The monomer–dimer gas on the sodalite net with two types of bond

The infinite sodalite net has sites A to F in each cell (r₁,r₂,r₃). With a bare letter meaning cell 0, the bonds of type 1 are the translates of A–C, A–D(1,0,0), B–C(0,1,0), B–D, C–E, C–F(1,0,0), D–E(0,1,0) and D–F; those of type 2 are the translates of A–B, A–E(0,0,−1), B–F(0,0,−1) and E–F. Dimers cover bonds, no two sharing a site, with activity z on type 1 and 2z on type 2, where z = 1/4. Bound the pressure p = lim (ln Z)/N per site.

Bounds are rounded outwards (lower ones down, upper ones up). Gaps and percentages come from the printed numbers.

By Heilmann–Lieb the matching polynomial's roots are real, with squares x ≤ 4×5 = 20, as a path continues along bonds of total weight at most 5. So p is the mean of g(x) = ½ ln(1 + (1/4)x), whose derivatives alternate in sign. By Godsil, ⟨xᵏ⟩ counts closed walks of length 2k on the tree of self-avoiding paths, each outward step weighted by its activity over z.

From A, B, E or F, the paths of 1, 2, … steps weigh 6, 22, 86, 312, 1196, and the closed walks of 2, 4, … steps 6, 6² + 2×3 + 2×2×4 = 58, 6³ + 2×6×22 + 2×3² + 2×2×4² + 86 = 648, then 7772 and 97312.
From C or D, the paths of 1, 2, … steps weigh 4, 20, 76, 280, 1016, and the closed walks of 2, 4, … steps 4, 4² + 4×5 = 36, 4³ + 2×4×20 + 4×5² + 76 = 400, then 4856 and 61792.
With three rings of 4 bonds per cell, of total weight 18, the mean first departs from that on the tree of all non-reversing paths at k = 4: 6824 − 8×18/6 = 6800.

For k = 0, 1, …, the moments mₖ = ⟨xᵏ⟩ begin 1, 16/3, 152/3, 1696/3, 6800, 85472, 3319904/3, 14643072. The means of (20 − x)xᵏ begin 44/3, 56, 448, 13520/3, 50528, 1808416/3.

A Gauss, Radau or Lobatto rule replaces the spectrum by a few weighted nodes with the same moments up to order K, fixing none, one or both ends of x's range as nodes. The others are the roots of a polynomial that is orthogonal under the weight which vanishes at those ends. The rule integrates a Hermite interpolant of g, whose remainder has one sign, so rules with a node at 0 give lower bounds and the others upper bounds.
K = 1: Lobatto gives (11/15) g(0) + (4/15) g(20), so p ≥ 0.238.
   Gauss gives g(16/3), so p ≤ 0.424.
K = 2: Radau gives (25/57) g(0) + (32/57) g(19/2), so p ≥ 0.341.
   Radau gives (242/267) g(42/11) + (25/267) g(20) ≈ 0.304 + 0.084, so p ≤ 0.388.
K = 3: Lobatto gives (23/60) g(0) + (7/12) g(8) + (1/30) g(20) ≈ 0 + 0.320 + 0.030, so p ≥ 0.350.
   Gauss, from the roots of 25x² − 332x + 504, gives 0.6336 g(1.748) + 0.3664 g(11.53) ≈ 0.115 + 0.249, so p ≤ 0.364.
K = 4: Radau, from the roots of 63x² − 1072x + 3506, gives 0.2797 g(0) + 0.4573 g(4.417) + 0.2630 g(12.60) ≈ 0 + 0.1701 + 0.1871, so p ≥ 0.3572.
   Radau, from the roots of 483x² − 5767x + 7266, gives 0.58219 g(1.4316) + 0.406293 g(10.5084) + 0.01152 g(20) ≈ 0.08906 + 0.26174 + 0.01032, so p ≤ 0.3612.
K = 5: Lobatto, from the roots of 3633x² − 56994x + 163582, gives 0.25526 g(0) + 0.43897 g(3.782) + 0.30172 g(11.906) + 0.0040467 g(20) ≈ 0 + 0.1461 + 0.2082 + 0.0036, so p ≥ 0.3579.
   Gauss, from the roots of 1471x³ − 30774x² + 158138x − 115792, gives 0.4607 g(0.8750) + 0.3429 g(6.784) + 0.1964 g(13.26) ≈ 0.0456 + 0.1700 + 0.1436, so p ≤ 0.3592.
K = 6: Radau, from the roots of 7237x³ − 181200x² + 1285054x − 2227988, gives 0.2082 g(0) + 0.37434 g(2.5687) + 0.271818 g(8.71132) + 0.145652 g(13.7580) ≈ 0 + 0.092840 + 0.157138 + 0.108550, so p ≥ 0.35852.
   Radau, from the roots of 313171x³ − 6094770x² + 28211542x − 17778184, gives 0.4276 g(0.7457) + 0.33836 g(5.9751) + 0.23253 g(12.741) + 0.001511 g(20) ≈ 0.03655 + 0.15460 + 0.16644 + 0.00135, so p ≤ 0.35894.

Gaps are relative to the last row's midpoint, p ≈ 0.359, and some odd K are skipped.
K | p ≥ | p ≤ | gap/p
6 | 0.35852 | 0.35894 | 0.12%
7 | 0.35859 | 0.35873 | 0.039%
8 | 0.358663 | 0.358707 | 0.012%
10 | 0.3586784 | 0.3586836 | 0.0014%
12 | 0.35868018 | 0.35868078 | 0.00017%
13 | 0.35868029 | 0.35868050 | 5.8×10⁻⁵%
These rules and 14 exact moments took 0.7 s. The Mayer series begins 2/3 − 19/24 + 53/36 − 425/128 ≈ −1.973, with growing terms. At K = 8, knowing only x ≤ 40 gives p ≤ 0.358717, and having no ceiling p ≤ 0.358728, which multiply the gap by 1.2 and 1.5.

The covered share of the sites is ρ = ⟨zx/(1 + zx)⟩. Its derivatives in x alternate too, and the rules without the top node are Padé approximants. These are the first few.
ρ ≤ 16z/(3 + 16z) ≤ 0.5715
ρ ≥ 32z/(6 + 57z) ≥ 0.3950
ρ ≤ (400z + 1512z²)/(75 + 996z + 1512z²) ≤ 0.4648
ρ ≥ (1008z + 7576z²)/(189 + 3216z + 10518z²) ≥ 0.4395
ρ ≤ (23536z + 268792z² + 347376z³)/(4413 + 92322z + 474414z² + 347376z³) ≤ 0.4493
K = 13 gives 0.4465162 ≤ ρ ≤ 0.4465189. The Bethe approximation, which ignores rings, gives p ≈ 0.35846, and that lies 0.061% of p below the lower bound.